Barta's bound for the XXZ model on a 19-site fragment of the honeycomb lattice

For 19 spins 1/2, H = Σ (SᵢˣSⱼˣ + SᵢʸSⱼʸ + 0.5 SᵢᶻSⱼᶻ) over 21 bonds: 1–2, 1–6, 2–7, 3–4, 3–8, 5–6, 5–9, 6–10, 7–8, 7–11, 9–12, 10–11, 10–13, 11–14, 12–13, 13–16, 14–15, 14–17, 15–18, 16–17, 18–19. Bound the lowest energy E with total Sᶻ = 1/2, and the step from E to the lowest energy with Sᶻ = 3/2.

Bounds are rounded outwards (lower ones down, upper ones up) unless marked “about”, and the stars' minima are rounded down. Errors and the step's range come from the printed bounds.

Rotating the sublattice {1,3,5,7,10,12,14,16,18} by π about z (Marshall) makes every exchange element −1/2, so E ≥ min Hψ/ψ for any ψ > 0 on the 92,378 configurations with 9 spins down. If a counts antiparallel bonds, ψ = 1 has Hψ/ψ = 2.625 − 0.75a. As a is at most 21 and averages 21×2×9×10/(19×18) = 210/19, −13.125 ≤ E ≤ −5.664.

Take ψ = tᵃ with t = 1.3. Exchanging an antiparallel bond's spins adds −½t^(the change in a) to the diagonal energy. The worst configuration at each a:
a | configurations | down spins of the worst | Hψ/ψ
21 | 1 | {1,3,5,7,10,12,14,16,18} | −2.625 − ½(2t⁻¹ + 6t⁻² + 8t⁻³ + 5t⁻⁴) ≥ −7.866
20 | 6 | {2,4,6,8,9,11,13,17,18} | −2.375 − ½(1 + 3t⁻¹ + 6t⁻² + 6t⁻³ + 4t⁻⁴) ≥ −7.870
19 | 22 | {2,3,5,7,10,12,14,16,18} | −2.125 − ½(t² + 4t⁻¹ + 7t⁻² + 4t⁻³ + 3t⁻⁴) ≥ −8.015
18 | 123 | {2,4,6,8,9,10,14,16,18} | −1.875 − ½(3 + 7t⁻¹ + 6t⁻² + 2t⁻³) ≥ −8.298
17 | 466 | {1,3,5,7,11,12,14,16,18} | −1.625 − ½(t⁴ + 10t⁻¹ + 6t⁻²) ≥ −8.675
16 | 1435 | {1,4,5,7,11,12,14,16,18} | −1.375 − ½(t⁴ + 2t + 8t⁻¹ + 5t⁻²) ≥ −8.660
15 | 3575 | {1,4,5,7,11,12,14,16,19} | −1.125 − ½(t⁴ + 4t + 6t⁻¹ + 4t⁻²) ≥ −8.645
14 | 7157 | {2,4,5,7,11,12,14,16,18} | −0.875 − ½(t⁴ + t³ + t² + 2t + 5t⁻¹ + 4t⁻²) ≥ −8.654
13 | 11,368 | {2,4,5,7,11,12,14,16,19} | −0.625 − ½(t⁴ + t³ + t² + 4t + 3t⁻¹ + 3t⁻²) ≥ −8.638
12 | 14,807 | {2,4,5,7,9,11,14,16,18} | −0.375 − ½(t⁴ + 2t³ + 2t² + 2t + 3t⁻¹ + 2t⁻²) ≥ −8.736
11 | 15,911 | {2,4,7,9,10,11,13,16,18} | −0.125 − ½(2t⁴ + t³ + 2t² + 2t + 2 + t⁻¹ + t⁻²) ≥ −8.751
10 | 14,559 | {1,3,5,6,8,12,14,15,17} | 0.125 − ½(2t⁴ + t³ + 3t² + 2t + 1 + t⁻²) ≥ −8.461
9 | 11,062 | {1,3,6,8,10,12,13,15,18} | 0.375 − ½(t⁴ + 4t³ + 2t² + 2t) ≥ −8.438
8 | 6881 | {1,3,5,6,8,14,15,16,17} | 0.625 − ½(2t⁴ + 2t³ + 3t² + t) ≥ −7.614
7 | 3337 | {3,4,5,6,9,10,11,14,15} | 0.875 − ½(2t⁴ + 2t³ + 3t²) ≥ −6.714
6 | 1237 | {1,2,5,6,9,12,14,15,17} | 1.125 − ½(2t⁴ + 2t³ + 2t²) ≥ −5.619
5 | 361 | {3…11} | 1.375 − ½(2t⁴ + 2t³ + t²) ≥ −4.524
4 | 61 | {3,4,5,6,8,9,10,12,13} | 1.625 − ½(t⁴ + 3t³) ≥ −3.099
3 | 9 | {1,2,3,4,6,7,8,10,11} | 1.875 − ½(2t⁴ + t³) ≥ −2.080
So E ≥ −8.751. Raising t worsens the row a = 11, and lowering it a = 17. Numerically, those values of a hold 2.4% and 12% of the true state's weight.

For comparison, a star of d bonds with Sᶻ = m has its lowest level at −Δ/4 − ½√((d+1)²/4 + (Δ² − 1)m²) if |m| ≤ (d − 1)/2, where Δ = 0.5 is the zz coupling. Its polarized states, at Δd/4, lie higher. H is the sum of the stars of 2 and 3 bonds around {1,3,5,7,10,12,14,16,18}, with the minima −0.125 − ½√(1.5² − 0.75×0.5²) and −0.125 − 4/4, so E ≥ −6×0.844 − 3×1.125 = −8.439.

The eigenvector certifies −7.48393 ≤ E ≤ −7.48392. Barta's and Rayleigh's bounds, each optimized, with parameters counted after symmetry and errors relative to that upper end:
  tᵃ (1 parameter, 0.2 s): −8.681 (16%) and −7.093 (5.2%)
  a factor per bond and site (21 parameters, 0.8 s): −8.233 (10%) and −7.257 (3.0%)
  + pairs at distance 2 (37 parameters, 2 s): −8.010 (7.0%) and −7.406 (1.0%)
  + all pairs (90 parameters, 15 s): −7.727 (3.2%) and −7.465 (0.25%)
Rayleigh's best t is about 1.435, and at its unrounded value Barta's bound is about −11.2.

With 8 spins down, such functions give [−7.49, −7.229]. So by them alone the step lies between −7.49 + 7.465 = −0.025 and −7.229 + 7.727 = 0.498, which doesn't even show its sign. That sector's eigenvector certifies [−7.24202, −7.24201], and the two eigenvectors narrow the difference to [0.2419, 0.24192].